Casimir bounds for a Heisenberg magnet in a field on the infinite square bilayer with crossed bonds

Site i has spin sᵢ and spin vector Sᵢ (ħ = 1), for which its name also stands. Letters name the sites of a cell, subscripts give the cell's coordinates, and H is the sum of h over all translations. Enclose the ground-state energy per cell, e₀, for
  (a) h = a₀₀·a₁₀ + a₀₀·a₀₁ + b₀₀·b₁₀ + b₀₀·b₀₁ + a₀₀·b₁₀ + a₁₀·b₀₀ + a₀₀·b₀₁ + a₀₁·b₀₀ + 4a₀₀·b₀₀ − 8(a₀₀ᶻ + b₀₀ᶻ), with all spins 1
  (b) h = a₀₀·a₁₀ + a₀₀·a₀₁ + b₀₀·b₁₀ + b₀₀·b₀₁ + a₀₀·b₁₀ + a₁₀·b₀₀ + a₀₀·b₀₁ + a₀₁·b₀₀ + a₀₀·b₀₀ − 7(a₀₀ᶻ + b₀₀ᶻ), with all spins 5/2

Bounds are rounded outwards (lower ones down, upper ones up). Percentages come from the rounded numbers as printed.

(a) Giving each term its own lowest eigenvalue, e₀ ≥ −40. Larger blocks can do better, and the addition of angular momenta solves some of them. Translates of a term count as the same term.

If the spins of two groups of sites add up to p ≥ q, the scalar product of their spin vectors is at least −q(p + 1). Two groups of sites whose spins add up to p and q have, at total spin S, a scalar product of at least [S(S+1) − p(p+1) − q(q+1)]/2. When a block's field μ equals one of its allowed values of S, S(S+1)/2 − μS is least there. Allowing single bonds to take shares of the field, write h as the sum of the left sides in
  a₀₁·a₀₀ − (a₀₀ + a₀₁)ᶻ ≥ (2 − 2·2)/2 − 1 = −2
  a₀₁·b₀₀ − (b₀₀ + a₀₁)ᶻ ≥ −2
  a₁₀·a₀₀ − (a₀₀ + a₁₀)ᶻ ≥ −2
  a₁₀·b₀₀ − (b₀₀ + a₁₀)ᶻ ≥ −2
  4a₀₀·b₀₀ ≥ −4·1·2 = −8
  a₀₀·b₁₀ − (a₀₀ + b₁₀)ᶻ ≥ −2
  a₀₀·b₀₁ − (a₀₀ + b₀₁)ᶻ ≥ −2
  b₀₁·b₀₀ − (b₀₀ + b₀₁)ᶻ ≥ −2
  b₁₀·b₀₀ − (b₀₀ + b₁₀)ᶻ ≥ −2
The shared terms add up: −1·2 − 1 − 1·2 − 1 − 1 − 1 = −8 for a₀₀ᶻ; −1 − 1 − 1 − 1 − 1·2 − 1·2 = −8 for b₀₀ᶻ. So e₀ ≥ −24.

Allowing stars (a site with some of its neighbours), write h as the sum of the left sides in
  (5/9)[a₀₁·a₀₀ − (a₀₀ + a₀₁)ᶻ] ≥ (5/9)[(2 − 2·2)/2 − 1] = −10/9
  (5/9)[a₀₁·b₀₀ − (b₀₀ + a₀₁)ᶻ] ≥ −10/9
  (5/9)[a₁₀·a₀₀ − (a₀₀ + a₁₀)ᶻ] ≥ −10/9
  (5/9)[a₁₀·b₀₀ − (b₀₀ + a₁₀)ᶻ] ≥ −10/9
  (32/9)[a₀₀·b₀₀ − (a₀₀ + b₀₀)ᶻ] ≥ (32/9)[(2 − 2·2)/2 − 1] = −64/9
  (5/9)[a₀₀·b₁₀ − (a₀₀ + b₁₀)ᶻ] ≥ −10/9
  (5/9)[a₀₀·b₀₁ − (a₀₀ + b₀₁)ᶻ] ≥ −10/9
  (5/9)[b₀₁·b₀₀ − (b₀₀ + b₀₁)ᶻ] ≥ −10/9
  (5/9)[b₁₀·b₀₀ − (b₀₀ + b₁₀)ᶻ] ≥ −10/9
  (2/9)a₁₁·(a₁₀ + b₁₀ + a₀₁ + b₀₁ + b₁₁ + a₂₁ + b₂₁ + a₁₂ + b₁₂) ≥ −(2/9)·1·10 = −20/9
  (2/9)b₁₁·(a₁₀ + b₁₀ + a₀₁ + b₀₁ + a₁₁ + a₂₁ + b₂₁ + a₁₂ + b₁₂) ≥ −20/9
Here 5/9 + (2/9)·2 = 1 for a₀₀·a₀₁, a₀₀·a₁₀, b₀₀·b₀₁, b₀₀·b₁₀; −(5/9)·2 − 5/9 − (5/9)·2 − 5/9 − 32/9 − 5/9 − 5/9 = −8 for a₀₀ᶻ; 5/9 + 2/9 + 2/9 = 1 for a₀₁·b₀₀, a₁₀·b₀₀, a₀₀·b₁₀, a₀₀·b₀₁; −5/9 − 5/9 − 32/9 − 5/9 − 5/9 − (5/9)·2 − (5/9)·2 = −8 for b₀₀ᶻ; 32/9 + 2/9 + 2/9 = 4 for a₀₀·b₀₀. So e₀ ≥ −184/9 ≥ −20.4445.

Over all pairs of a group with total spin S, Σ Sᵢ·Sⱼ = [S(S+1) − Σ sᵢ(sᵢ+1)]/2. Allowing fully connected groups, write h as the sum of the left sides in
  a₀₀·b₀₀ + a₀₀·a₁₀ + a₀₀·b₁₀ + b₀₀·a₁₀ + b₀₀·b₁₀ + a₁₀·b₁₀ − 2(a₀₀ + b₀₀ + a₁₀ + b₁₀)ᶻ ≥ (6 − 4·2)/2 − 4 = −5
  a₀₀·b₀₀ + a₀₀·a₀₁ + a₀₀·b₀₁ + b₀₀·a₀₁ + b₀₀·b₀₁ + a₀₁·b₀₁ − 2(a₀₀ + b₀₀ + a₀₁ + b₀₁)ᶻ ≥ −5
Here 1·2 + 1·2 = 4 for a₀₀·b₀₀; −1·4 − 1·4 = −8 for a₀₀ᶻ, b₀₀ᶻ. So e₀ ≥ −10.

For an upper bound, take the state, repeated under the translations (x, y) with x + y even, with
  the singlet a₁₀·b₁₀ = −2
  a₀₀ᶻ = b₀₀ᶻ = 1
A bond between separate factors of the state gives ⟨Sᵢᶻ⟩⟨Sⱼᶻ⟩. Two cells give e₀ ≤ [4 + 4·(−2) − 8·2]/2 = −10. The bounds meet, so e₀ = −10.

(b) Term by term, e₀ ≥ −455/4.

Allowing single bonds to take shares of the field, write h as the sum of the left sides in
  a₀₁·a₀₀ ≥ −(5/2)·(7/2) = −35/4
  a₀₁·b₀₀ − (b₀₀ + a₀₁)ᶻ ≥ (2 − 2·(35/4))/2 − 1 = −35/4
  a₁₀·a₀₀ − (a₀₀ + a₁₀)ᶻ ≥ −35/4
  a₁₀·b₀₀ − (b₀₀ + a₁₀)ᶻ ≥ −35/4
  a₀₀·b₀₀ − (a₀₀ + b₀₀)ᶻ ≥ −35/4
  a₀₀·b₁₀ − (a₀₀ + b₁₀)ᶻ ≥ −35/4
  a₀₀·b₀₁ − (a₀₀ + b₀₁)ᶻ ≥ −35/4
  b₀₁·b₀₀ − (b₀₀ + b₀₁)ᶻ ≥ −35/4
  b₁₀·b₀₀ ≥ −35/4
Here −1 − 1·2 − 1 − 1 − 1 − 1 = −7 for a₀₀ᶻ; −1 − 1 − 1 − 1 − 1 − 1·2 = −7 for b₀₀ᶻ. So e₀ ≥ −315/4 = −78.75.

Allowing stars, write h as the sum of the left sides in
  (7/18)[a₀₁·a₀₀ − 2(a₀₀ + a₀₁)ᶻ] ≥ (7/18)[(6 − 2·(35/4))/2 − 4] = −91/24
  (7/18)[a₀₁·b₀₀ − 2(b₀₀ + a₀₁)ᶻ] ≥ −91/24
  (7/18)[a₁₀·a₀₀ − 2(a₀₀ + a₁₀)ᶻ] ≥ −91/24
  (7/18)[a₁₀·b₀₀ − 2(b₀₀ + a₁₀)ᶻ] ≥ −91/24
  (7/18)[a₀₀·b₀₀ − 2(a₀₀ + b₀₀)ᶻ] ≥ −91/24
  (7/18)[a₀₀·b₁₀ − 2(a₀₀ + b₁₀)ᶻ] ≥ −91/24
  (7/18)[a₀₀·b₀₁ − 2(a₀₀ + b₀₁)ᶻ] ≥ −91/24
  (7/18)[b₀₁·b₀₀ − 2(b₀₀ + b₀₁)ᶻ] ≥ −91/24
  (7/18)[b₁₀·b₀₀ − 2(b₀₀ + b₁₀)ᶻ] ≥ −91/24
  (11/36)a₁₁·(a₁₀ + b₁₀ + a₀₁ + b₀₁ + b₁₁ + a₂₁ + b₂₁ + a₁₂ + b₁₂) ≥ −(11/36)·(5/2)·(47/2) = −2585/144
  (11/36)b₁₁·(a₁₀ + b₁₀ + a₀₁ + b₀₁ + a₁₁ + a₂₁ + b₂₁ + a₁₂ + b₁₂) ≥ −2585/144
Here 7/18 + (11/36)·2 = 1 for a₀₀·a₀₁, a₀₀·a₁₀, b₀₀·b₀₁, b₀₀·b₁₀; −(7/18)·4 − (7/18)·2 − (7/18)·4 − (7/18)·2 − (7/18)·2 − (7/18)·2 − (7/18)·2 = −7 for a₀₀ᶻ; 7/18 + 11/36 + 11/36 = 1 for a₀₁·b₀₀, a₁₀·b₀₀, a₀₀·b₀₀, a₀₀·b₁₀, a₀₀·b₀₁; −(7/18)·2 − (7/18)·2 − (7/18)·2 − (7/18)·2 − (7/18)·2 − (7/18)·4 − (7/18)·4 = −7 for b₀₀ᶻ. So e₀ ≥ −2521/36 ≥ −70.0278.

Allowing fully connected groups, write h as the sum of the left sides in
  (4/3)(−a₀₀·b₀₀) ≥ −25/3
  (5/24)a₁₁·(a₁₀ + b₁₀ + a₀₁ + b₀₁ + a₂₁ + b₂₁ + a₁₂ + b₁₂) ≥ −(5/24)·(5/2)·21 = −175/16
  (5/24)b₁₁·(a₁₀ + b₁₀ + a₀₁ + b₀₁ + a₂₁ + b₂₁ + a₁₂ + b₁₂) ≥ −175/16
  (7/12)[a₀₀·b₀₀ + a₀₀·a₁₀ + a₀₀·b₁₀ + b₀₀·a₁₀ + b₀₀·b₁₀ + a₁₀·b₁₀ − 3(a₀₀ + b₀₀ + a₁₀ + b₁₀)ᶻ] ≥ (7/12)[(12 − 4·(35/4))/2 − 9] = −287/24
  (7/12)[a₀₀·b₀₀ + a₀₀·a₀₁ + a₀₀·b₀₁ + b₀₀·a₀₁ + b₀₀·b₀₁ + a₀₁·b₀₁ − 3(a₀₀ + b₀₀ + a₀₁ + b₀₁)ᶻ] ≥ −287/24
Here −4/3 + (7/12)·2 + (7/12)·2 = 1 for a₀₀·b₀₀; (5/24)·2 + 7/12 = 1 for a₀₀·a₀₁, a₀₀·a₁₀, b₀₀·b₀₁, b₀₀·b₁₀; 5/24 + 5/24 + 7/12 = 1 for a₀₁·b₀₀, a₁₀·b₀₀, a₀₀·b₁₀, a₀₀·b₀₁; −(7/12)·6 − (7/12)·6 = −7 for a₀₀ᶻ, b₀₀ᶻ. So e₀ ≥ −433/8 = −54.125.

Allowing bipartite blocks (two groups with every bond between them), write h as the sum of the left sides in
  (1/4)[a₀₀·b₀₀ + a₀₀·a₁₀ + a₀₀·b₁₀ + b₀₀·a₁₀ + b₀₀·b₁₀ + a₁₀·b₁₀ − 2(a₀₀ + b₀₀ + a₁₀ + b₁₀)ᶻ] ≥ (1/4)[(6 − 4·(35/4))/2 − 4] = −37/8
  (1/4)[a₀₀·b₀₀ + a₀₀·a₀₁ + a₀₀·b₀₁ + b₀₀·a₀₁ + b₀₀·b₀₁ + a₀₁·b₀₁ − 2(a₀₀ + b₀₀ + a₀₁ + b₀₁)ᶻ] ≥ −37/8
  (1/4)[(a₁₀ + b₁₀ + a₀₁ + b₀₁)·(a₀₀ + b₀₀ + a₁₁ + b₁₁) − 3(a₀₀ + b₀₀ + a₁₀ + b₁₀ + a₀₁ + b₀₁ + a₁₁ + b₁₁)ᶻ] ≥ (1/4)[(12 − 2·110)/2 − 9] = −113/4
  (1/8)[(a₁₀ + b₁₀ + a₀₁ + b₀₁)·(a₀₀ + b₀₀ + a₁₁ + b₁₁) − 4(a₀₀ + b₀₀ + a₁₀ + b₁₀ + a₀₁ + b₀₁ + a₁₁ + b₁₁)ᶻ] ≥ (1/8)[(20 − 2·110)/2 − 16] = −29/2
Here (1/4)·2 + (1/4)·2 = 1 for a₀₀·b₀₀; 1/4 + (1/4)·2 + (1/8)·2 = 1 for a₀₀·a₁₀, a₀₀·b₁₀, a₁₀·b₀₀, b₀₀·b₁₀, a₀₀·a₀₁, a₀₀·b₀₁, a₀₁·b₀₀, b₀₀·b₀₁; −(1/4)·4 − (1/4)·4 − (1/4)·12 − (1/8)·16 = −7 for a₀₀ᶻ, b₀₀ᶻ. So e₀ ≥ −52.

For an upper bound, take the state, repeated under the translations (x, y) with x + y even, with
  a₀₀ᶻ = b₀₀ᶻ = −5/2, a₁₀ᶻ = b₁₀ᶻ = 5/2
Two cells give e₀ ≤ [(−5/2)·(5/2) + (−5/2)·(5/2) + (−5/2)·(5/2) + (−5/2)·(5/2) + (−5/2)·(5/2) + (−5/2)·(5/2) + (−5/2)·(5/2) + (−5/2)·(5/2) + (−5/2)·(−5/2) + (5/2)·(−5/2) + (5/2)·(−5/2) + (5/2)·(−5/2) + (5/2)·(−5/2) + (5/2)·(−5/2) + (5/2)·(−5/2) + (5/2)·(−5/2) + (5/2)·(−5/2) + (5/2)·(5/2)]/2 = −175/4 = −43.75.

Hence −52 ≤ e₀ ≤ −43.75, a gap of 19% of the trial energy's depth below the spectrum's mean (at 0).